Young-diagram inequalities for an SU(3) strip with three sites, two triangles and two squares per cell

For each n ∈ ℤ, the sites aₙ, bₙ and cₙ have three states (colours), P swaps two sites, and

H = Σₙ [P(aₙ, bₙ) + P(aₙ, cₙ) + P(cₙ, aₙ₊₁) + P(aₙ, bₙ₊₁) + P(bₙ, aₙ₊₁) + P(bₙ, bₙ₊₁)].

Bound the ground-state energy per cell, e, in exact rationals.

Bounds and percentage ranges are rounded outwards (lower ends down, upper ends up), but values after ≈ are rounded to the nearest. The gap and percentages come from the printed bounds.

Averaged over n, let x = ⟨P(aₙ, bₙ)⟩, y = ⟨P(aₙ, cₙ) + P(cₙ, aₙ₊₁)⟩/2, z = ⟨P(aₙ, bₙ₊₁) + P(bₙ, aₙ₊₁)⟩/2 and u = ⟨P(bₙ, bₙ₊₁)⟩, so that e = x + 2y + 2z + u. A block here is two groups of sites, with one coupling inside each and one between them. The sum P(A) of all swaps in a group equals Σ(column − row) over the boxes of its Young diagram, which has at most three rows and is written by row lengths. The swaps across are P(A; B) = P(A ∪ B) − P(A) − P(B), and α⊗β → γ gives the diagrams of A, B and A ∪ B. A block's lowest level, averaged over its images under the lattice's symmetries, is a linear inequality on the means, and a linear program combines these.

Single bonds give x ≥ −1, y ≥ −1, z ≥ −1 and u ≥ −1, so e ≥ −1 − 2 − 2 − 1 = −6. Such blocks of three gain nothing in x, y, z and u alone.

Blocks of four sites:
- P(a₁, a₂; b₁, c₁) is least for [11]⊗[2] → [211], at −2 + 1 − 1 = −2, tied with [2]⊗[11] → [211] and [2]⊗[2] → [22], so x + 2y + z ≥ −2 (the last optimum had −4).
- P(b₁, b₃; a₂, b₂) is least for [11]⊗[2] → [211], at −2 + 1 − 1 = −2, tied with [2]⊗[11] → [211] and [2]⊗[2] → [22], so z + u ≥ −1 (was −2).
Then e = (x + 2y + z) + (z + u) ≥ −2 − 1 = −3. An optimal point is x = −2/3, y = −1/2, z = −1/3, u = −2/3. Such blocks of five or six gain nothing in x, y, z and u alone.

Bring in the uncoupled p = ⟨P(aₙ, aₙ₊₁)⟩, which must cancel in the end:
- P(b₁, c₁, b₂, c₂, b₃; a₂) is least for [32]⊗[1] → [321], at 0 − 2 = −2, tied with [41]⊗[1] → [411], so x + 2y + 2z ≥ −2 (was −7/3).
- P(a₁, c₁, b₂, c₂, a₃; a₂) is least for [32]⊗[1] → [321], at 0 − 2 = −2, tied with [41]⊗[1] → [411], so x + 2y + 2p ≥ −2.
- P(a₁, b₁, a₂, a₃, b₃; b₂) is least for [32]⊗[1] → [321], at 0 − 2 = −2, tied with [41]⊗[1] → [411], so x + 2z + 2u ≥ −2 (was −8/3).
- P(a₁, b₁, c₁, c₂, a₃; a₂) is least for [32]⊗[1] → [321], at 0 − 2 = −2, tied with [41]⊗[1] → [411], so 2y + z + 2p ≥ −2.
- 2P(a₁, a₂; c₁) − P(a₁, a₂) is least for [11]⊗[1] → [111], at 2(−3 + 1) − (−1) = −3, tied with [2]⊗[1] → [21], so 4y − p ≥ −3.
Then e = (13/28)(x + 2y + 2z) + (1/28)(x + 2y + 2p) + (1/2)(x + 2z + 2u) + (1/14)(2y + z + 2p) + (3/14)(4y − p) ≥ −13/14 − 1/14 − 1 − 1/7 − 9/14 = −39/14 ≈ −2.7857. An optimal point is x = −1/7, y = −11/14, z = −1/7, u = −11/14, p = −1/7.

Bring in the uncoupled q = ⟨P(bₙ, bₙ₊₂)⟩, which must cancel in the end:
- 3P(a₂, b₂, b₃; b₁, a₃) + 5P(a₂, b₂, b₃) is least for [111]⊗[11] → [221], at 3(−2 + 3 + 1) + 5×(−3) = −9, tied with [111]⊗[2] → [311] and [21]⊗[2] → [221], so 8x + 11z + 8u + 3p + 3q ≥ −9.
- P(b₁, a₂, b₂, b₃) is least in [211], at −1 − 2 + 1 = −2, so x + 2z + 2u + q ≥ −2.
- P(b₁, c₁, c₂, a₃, b₃; a₂) is least for [32]⊗[1] → [321], at 0 − 2 = −2, tied with [41]⊗[1] → [411], so 2y + 2z + p ≥ −2.
- 2P(b₁, b₃; b₂) − P(b₁, b₃) is least for [11]⊗[1] → [111], at 2(−3 + 1) − (−1) = −3, tied with [2]⊗[1] → [21], so 4u − q ≥ −3.
Then e = (79/106)(x + 2y + 2z) + (1/53)(8x + 11z + 8u + 3p + 3q) + (11/106)(x + 2z + 2u + q) + (5/106)(2y + 2z + p) + (11/106)(4y − p) + (17/106)(4u − q) ≥ −79/53 − 9/53 − 11/53 − 5/53 − 33/106 − 51/106 = −146/53 ≈ −2.7547. An optimal point is x = −3/53, y = −81/106, z = −11/53, u = −40/53, p = −3/53, q = −1/53.

All two-group blocks of up to six among nine consecutive sites (ordered a₁, b₁, c₁, a₂, …), with 16 unknowns, give e ≥ −73/27 ≈ −2.7037 from 10 inequalities, a separate certificate that is not printed. The uncoupled p and q were picked with hindsight, by trying subsets of the means in this program's certificate.

From above, take products of antisymmetrized blocks. A swap is −1 inside one, and between blocks its mean is the chance of equal colours. Periods of 1, 2, 3 and 4 cells were searched.
- Single sites, repeated every two cells: give colour 1 to a₁, a₂, colour 2 to b₁, c₁, c₂ and colour 3 to b₂. Then x = 0, y = 0, z = 0 and u = 0, so e ≤ 0.
- Pairs, repeated every four cells: antisymmetrize a₂b₂ in colours {1, 2}, c₂a₃ in colours {1, 3}, c₃a₄ in colours {1, 2} and b₄a₅ in colours {1, 2}; give colour 3 to b₁, c₁, b₃, c₄. Then x = (0 − 1 + 2×1/2)/4 = 0, y = (4×0 − 2×1 + 2×1/4)/8 = −3/16, z = (4×0 + 2×1/4 − 1 + 1/2)/8 = 0 and u = 0, so e ≤ −3/8 = −0.375.
- Up to three sites, repeated every two cells: antisymmetrize c₁a₂c₂ in a singlet and b₂a₃b₃ in a singlet. Then x = (−1 + 1/3)/2 = −1/3, y = (−2×1 + 2×1/3)/4 = −1/3, z = (3×1/3 − 1)/4 = 0 and u = (1/3 − 1)/2 = −1/3, so e ≤ −4/3 ≈ −1.3333.

Numerically, weighted clusters of 9 sites certify e ≥ −2.424 (0.9 s for the best cluster tried), and a matrix-product state of bond dimension 32 certifies e ≤ −2.048 (3 s). The gap between the rational bounds −73/27 (from all two-group blocks) and −4/3 is 1.37, about 34% of the best upper bound's depth below the infinite-temperature energy of 2. By the numerical bounds, the rational lower bound's own error is 20 to 48% of that gap.

The matrix-product state has x = −0.378, y = −0.506, z = −0.149, u = −0.362, p = 0.653 and q = 0.569 (uncertified).